Be³⁺ in a harmonic wire: a two-sided bound from Temple's inequality, and the terms that raise the lower bound

An electron moves at distance r from a charge 4 fixed at the origin, and at distance ρ from the z axis. A harmonic trap centred on the origin has frequency 0 along z and 30 across. E is the ground-state energy. In atomic units
  H = −∇²/2 + V, with V = 450ρ² − 4/r.
The task is to bound E from both sides, without a basis set. Proved bounds are rounded outwards at each step, starting from unrounded values. The window and the final percentages come from the printed energies, and a number after “at most” is rounded up.

The configurations are 0 ≤ ρ ≤ r. The lowest state is unique and has no nodes, so it is a function of r and ρ. With Δ = ∇²,
  |∇r|² = 1, |∇ρ|² = 1, ∇r·∇ρ = ρ/r, Δr = 2/r, Δρ = 1/ρ.

Let E₁ be the next level among states of this form, or the start of their continuum if there is none. On these states (H − E)(H − E₁) ≥ 0, as no level lies between. For a trial state with mean ⟨H⟩ < E₁ and variance σ² = ⟨H²⟩ − ⟨H⟩², that gives
  ⟨H⟩ − σ²/(E₁ − ⟨H⟩) ≤ E ≤ ⟨H⟩ (Temple's inequality).
E₁ may be replaced by a proved lower bound that is still above ⟨H⟩, but not by a variational estimate, which is too high. So first bound E₁ from below.

Share the kinetic energy between K = −κ∇²/2 − 4/r and L = −η²∇²/2 + 450ρ², with κ + η² = 1.
Take K first. This is hydrogen-like, with levels −8/(κn²), and among all states with this symmetry there is one with n = 1 below those with n = 2. So its two lowest levels are at least K₀ = −8/κ and K₁ = −2/κ.
Now take L. This is an oscillator with frequencies 30η across the axis and 0 along it. Motion along the axis is free, so the spectrum is continuous from its lowest point. So its two lowest levels are at least L₀ = 30η and L₁ = 30η.
By Weyl's inequality, E₁ is at least K₁ + L₀ and at least K₀ + L₁. Scan η from 0 to 0.95 in steps of 0.05. Some of the results, including the best, are:
  η | K₁ + L₀ | K₀ + L₁
  0 | −2.0 | −8.0
  0.3 | 6.8 | 0.2
  0.6 | 14.8 | 5.5
  0.9 | 16.4 | −15.2
  0.8 | 18.4 | 1.7
The best is η = 0.8, which proves E₁ ≥ 18.4.

So use E₁ ≥ 18.4. Now take ψ = P exp(−S). For any function g,
  H(g exp(−S)) = (Wg + ∇S·∇g − Δg/2) exp(−S), with W = V + ΔS/2 − |∇S|²/2.
The variance is the mean square of Hψ/ψ − ⟨H⟩, the deviation of the local energy. Each round shows how much of it lies in a few regions, but chooses its term by scanning a fixed list of 18 terms for P and 3 for S, with S limited to three terms in all. A constant in a denominator is tried at two values, and the better is used. Terms are ranked by the lower bound that they give. The best term, one of the next four, the one with the lowest ⟨H⟩ and a few drawn at random are shortlisted and optimized more thoroughly, and the best of them is kept. A large variational calculation, which is no part of the proof, is done first to set the regions and the constants, to measure gains and to judge when to stop.
The tables below are only computed. Those of the shortlists use unrounded values, and leave out near-ties with the best. For each state that is kept, P is optimized again after S is rounded, and ⟨H⟩ and σ² are enclosed by quadrature with rigorous error bounds.

Start with S = 7.4r and P = 1. The local energy is
  W = 3.4/r − 27.38 + 450ρ²,
so its mean and variance follow from those of its terms, which are shown rounded:
  term | mean | covariances with the terms so far
  1/r | 7.4000 | 54.76
  ρ² | 0.036523 | −0.1351, 0.002668
Then ⟨H⟩ ≈ 14.215 and σ² ≤ 760. Temple's correction is at most 760/4.18 ≤ 182, which proves −168 ≤ E ≤ 14.22.

Round 1. Of four regions, which may overlap, those with the most variance are:
  region | probability | share of σ² | mean deviation there
  r < 0.08 | 12% | 51% | 31
  ρ < 0.04 | 8% | 50% | 29
  ρ > 0.25 | 17% | 34% | 23
With S = αr, some shortlisted terms for P have these values of ∇S·∇g − Δg/2:
  g = ρ²/(0.5 + r): −2/(0.5 + r) + 2αρ²/(r(0.5 + r)) + 3ρ²/(r(0.5 + r)²) − αρ²/(0.5 + r)² − ρ²/(0.5 + r)³
  g = rρ⁴: −8rρ² − 5ρ⁴/r + 5αρ⁴
With all the parameters optimized again for each shortlisted term:
  term | its coefficient | ⟨H⟩ | σ² | lower bound
  r² − ρ² in S | no gain (meaning under about 1% of what is left to gain)
  ρ²/(0.5 + r) in P | −2.4 | 11.762 | 329 | −37.8
  ρ² in S | 11 | 10.242 | 10.5 | 8.95
  rρ⁴ in P | −1.6 | 13.898 | 699 | −141
Keep ρ² in S. Rounded, S = 4r + 10.8ρ² and P = 1.
Then ⟨H⟩ ≈ 10.236 and σ² ≤ 10.5. Temple's correction is at most 10.5/8.16 ≤ 1.29, which proves 8.94 ≤ E ≤ 10.24.

Round 2. Of four regions, which may overlap, those with the most variance are:
  region | probability | share of σ² | mean deviation there
  r > 0.4 | 10% | 40% | 5.6
  ρ < 0.04 | 7% | 5% | 2.6
  ρ > 0.25 | 10% | 30% | 1.8
With S = αr + βρ², some shortlisted terms for P have these values of ∇S·∇g − Δg/2:
  g = ρ²/(0.1 + r): −2/(0.1 + r) + 2αρ²/(r(0.1 + r)) + 4βρ²/(0.1 + r) + 3ρ²/(r(0.1 + r)²) − αρ²/(0.1 + r)² − 2βρ⁴/(r(0.1 + r)²) − ρ²/(0.1 + r)³
  g = r²: −3 + 2αr + 4βρ²
With all the parameters optimized again for each shortlisted term:
  term | its coefficient | ⟨H⟩ | σ² | lower bound
  r² − ρ² in S | 2.7 | 9.9797 | 3.15 | 9.605
  ρ²/(0.1 + r) in P | 1.1 | 10.0615 | 3.43 | 9.650
  r² in S | 2.7 | 9.9797 | 3.15 | 9.605
  r² in P | −1.3 | 10.0181 | 4.50 | 9.481
  ρ⁴/(0.5 + r)² in P | −5.6 | 10.2116 | 8.58 | 9.164
Keep ρ²/(0.1 + r) in P, although r² − ρ² in S gives a lower ⟨H⟩. Rounded, S = 4.2r + 12.4ρ² and P = 1 + 1.1ρ²/(0.1 + r).
Then ⟨H⟩ ≈ 10.0673 and σ² ≤ 3.51. Temple's correction is at most 3.51/8.33 ≤ 0.422, which proves 9.645 ≤ E ≤ 10.068.

Round 3. Of four regions, which may overlap, those with the most variance are:
  region | probability | share of σ² | mean deviation there
  r > 0.4 | 9% | 52% | 4.1
  ρ < 0.04 | 7% | 14% | −1.3
  ρ > 0.25 | 10% | 33% | 0.4
With S = αr + βρ², some shortlisted terms for P have these values of ∇S·∇g − Δg/2:
  g = ρ²/(0.5 + r): −2/(0.5 + r) + 2αρ²/(r(0.5 + r)) + 4βρ²/(0.5 + r) + 3ρ²/(r(0.5 + r)²) − αρ²/(0.5 + r)² − 2βρ⁴/(r(0.5 + r)²) − ρ²/(0.5 + r)³
  g = r² − ρ²: −1 + 2αr − 2αρ²/r
With all the parameters optimized again for each shortlisted term:
  term | its coefficient | ⟨H⟩ | σ² | lower bound
  ρ²/(0.5 + r) in P | 1.2 | 10.0647 | 3.39 | 9.659
  r² − ρ² in P | −1.1 | 9.9686 | 1.39 | 9.803
  r² in S | 1.7 | 9.9496 | 0.584 | 9.881
Keep r² in S. Rounded, S = 4.04r + 10.5ρ² + 1.8r² and P = 1 + 0.8ρ²/(0.1 + r).
Then ⟨H⟩ ≈ 9.95066 and σ² ≤ 0.599. Temple's correction is at most 0.599/8.44 ≤ 0.0710, which proves 9.8796 ≤ E ≤ 9.9507.

Round 4. Of four regions, which may overlap, those with the most variance are:
  region | probability | share of σ² | mean deviation there
  r < 0.08 | 8% | 16% | within ±0.05
  r > 0.4 | 5% | 43% | −0.1
  ρ > 0.25 | 10% | 31% | within ±0.05
With S = αr + βρ² + γr², some shortlisted terms for P have these values of ∇S·∇g − Δg/2:
  g = r²ρ²: −2r² − 7ρ² + 4αrρ² + 4βr²ρ² + 4βρ⁴ + 8γr²ρ²
  g = rρ²: −2r − 3ρ²/r + 3αρ² + 4βrρ² + 2βρ⁴/r + 6γrρ²
  g = r²: −3 + 2αr + 4βρ² + 4γr²
With all the parameters optimized again for each shortlisted term:
  term | its coefficient | ⟨H⟩ | σ² | lower bound
  r²ρ² in P | −3.0 | 9.94773 | 0.244 | 9.9188
  ρ⁴/(0.1 + r)² in P | 1.8 | 9.94572 | 0.357 | 9.9034
  rρ² in P | −2.6 | 9.94692 | 0.190 | 9.9244
  r² in P | 1.7 | 9.95335 | 0.425 | 9.9030
Keep rρ² in P, although ρ⁴/(0.1 + r)² in P gives a lower ⟨H⟩. Rounded, S = 4.04r + 9.2ρ² + 1.7r² and P = 1 + 0.53ρ²/(0.1 + r) − 2.5rρ².
Then ⟨H⟩ ≈ 9.94718 and σ² ≤ 0.196. Temple's correction is at most 0.196/8.45 ≤ 0.0232, which proves 9.9239 ≤ E ≤ 9.9472.

Round 5. Of four regions, which may overlap, those with the most variance are:
  region | probability | share of σ² | mean deviation there
  r > 0.4 | 5% | 53% | −0.4
  ρ < 0.04 | 7% | 15% | −0.37
  ρ > 0.25 | 10% | 23% | 0.16
With S = αr + βρ² + γr², some shortlisted terms for P have these values of ∇S·∇g − Δg/2:
  g = ρ⁴/r: −8ρ²/r + 4ρ⁴/r³ + 3αρ⁴/r² + 8βρ⁴/r − 2βρ⁶/r³ + 6γρ⁴/r
  g = rρ⁴: −8rρ² − 5ρ⁴/r + 5αρ⁴ + 8βrρ⁴ + 2βρ⁶/r + 10γrρ⁴
  g = r: −1/r + α + 2βρ²/r + 2γr
  g = ρ⁶/r⁴: −18ρ⁴/r⁴ + 18ρ⁶/r⁶ + 2αρ⁶/r⁵ + 12βρ⁶/r⁴ − 8βρ⁸/r⁶ + 4γρ⁶/r⁴
  g = r³: −6r + 3αr² + 6βrρ² + 6γr³
  g = ρ⁴/r²: −8ρ²/r² + 7ρ⁴/r⁴ + 2αρ⁴/r³ + 8βρ⁴/r² − 4βρ⁶/r⁴ + 4γρ⁴/r²
With all the parameters optimized again for each shortlisted term:
  term | its coefficient | ⟨H⟩ | σ² | lower bound
  ρ⁴/r in P | 0.74 | 9.94627 | 0.155 | 9.9279
  rρ⁴ in P | 3.8 | 9.94682 | 0.143 | 9.9299
  r in P | no gain
  ρ⁶/r⁴ in P | 0.14 | 9.94612 | 0.152 | 9.9281
  r³ in P | 0.56 | 9.94487 | 0.146 | 9.9276
  ρ⁴/r² in P | 0.26 | 9.94597 | 0.143 | 9.9291
Keep rρ⁴ in P, although r³ in P gives a lower ⟨H⟩. Rounded, S = 4.04r + 8.6ρ² + 1.65r² and P = 1 + 0.42ρ²/(0.1 + r) − 4rρ² + 3.8rρ⁴.
Then ⟨H⟩ ≈ 9.94683 and σ² ≤ 0.146. Temple's correction is at most 0.146/8.45 ≤ 0.0173, which proves 9.9295 ≤ E ≤ 9.9469.

Round 6. Of four regions, which may overlap, those with the most variance are:
  region | probability | share of σ² | mean deviation there
  r > 0.4 | 5% | 59% | −0.4
  ρ < 0.04 | 7% | 13% | −0.26
  ρ > 0.25 | 10% | 31% | 0.15
With S = αr + βρ² + γr², some shortlisted terms for P have these values of ∇S·∇g − Δg/2:
  g = ρ²/r: −2/r + 2ρ²/r³ + αρ²/r² + 4βρ²/r − 2βρ⁴/r³ + 2γρ²/r
With all the parameters optimized again for each shortlisted term:
  term | its coefficient | ⟨H⟩ | σ² | lower bound
  ρ⁴/r in P | no gain
  r³ in P | 0.87 | 9.94367 | 0.0390 | 9.9390
  r² in P | 0.43 | 9.94681 | 0.127 | 9.9318
  ρ²/r in P | −0.014 | 9.94684 | 0.140 | 9.9302
  ρ²/(r(0.5 + r)) in P | −0.0070 | 9.94684 | 0.140 | 9.9303
Keep r³ in P. Rounded, S = 4.02r + 7.8ρ² + 2r² and P = 1 + 0.31ρ²/(0.1 + r) − 5.9rρ² + 5.8rρ⁴ + 0.87r³.
Then ⟨H⟩ ≈ 9.943683 and σ² ≤ 0.0399. Temple's correction is at most 0.0399/8.45 ≤ 0.00473, which proves 9.93895 ≤ E ≤ 9.94369.
Only six rounds were planned, so stop here.

The window is 0.0047 wide, at most 2.4×10⁻⁴ of the binding energy below the continuum at 30. The large variational calculation gives E ≈ 9.94315 and E₁ ≤ 27.2 (computed). So 89% of the window lies below E, and a better bound on E₁ could cut Temple's correction by at most 51%.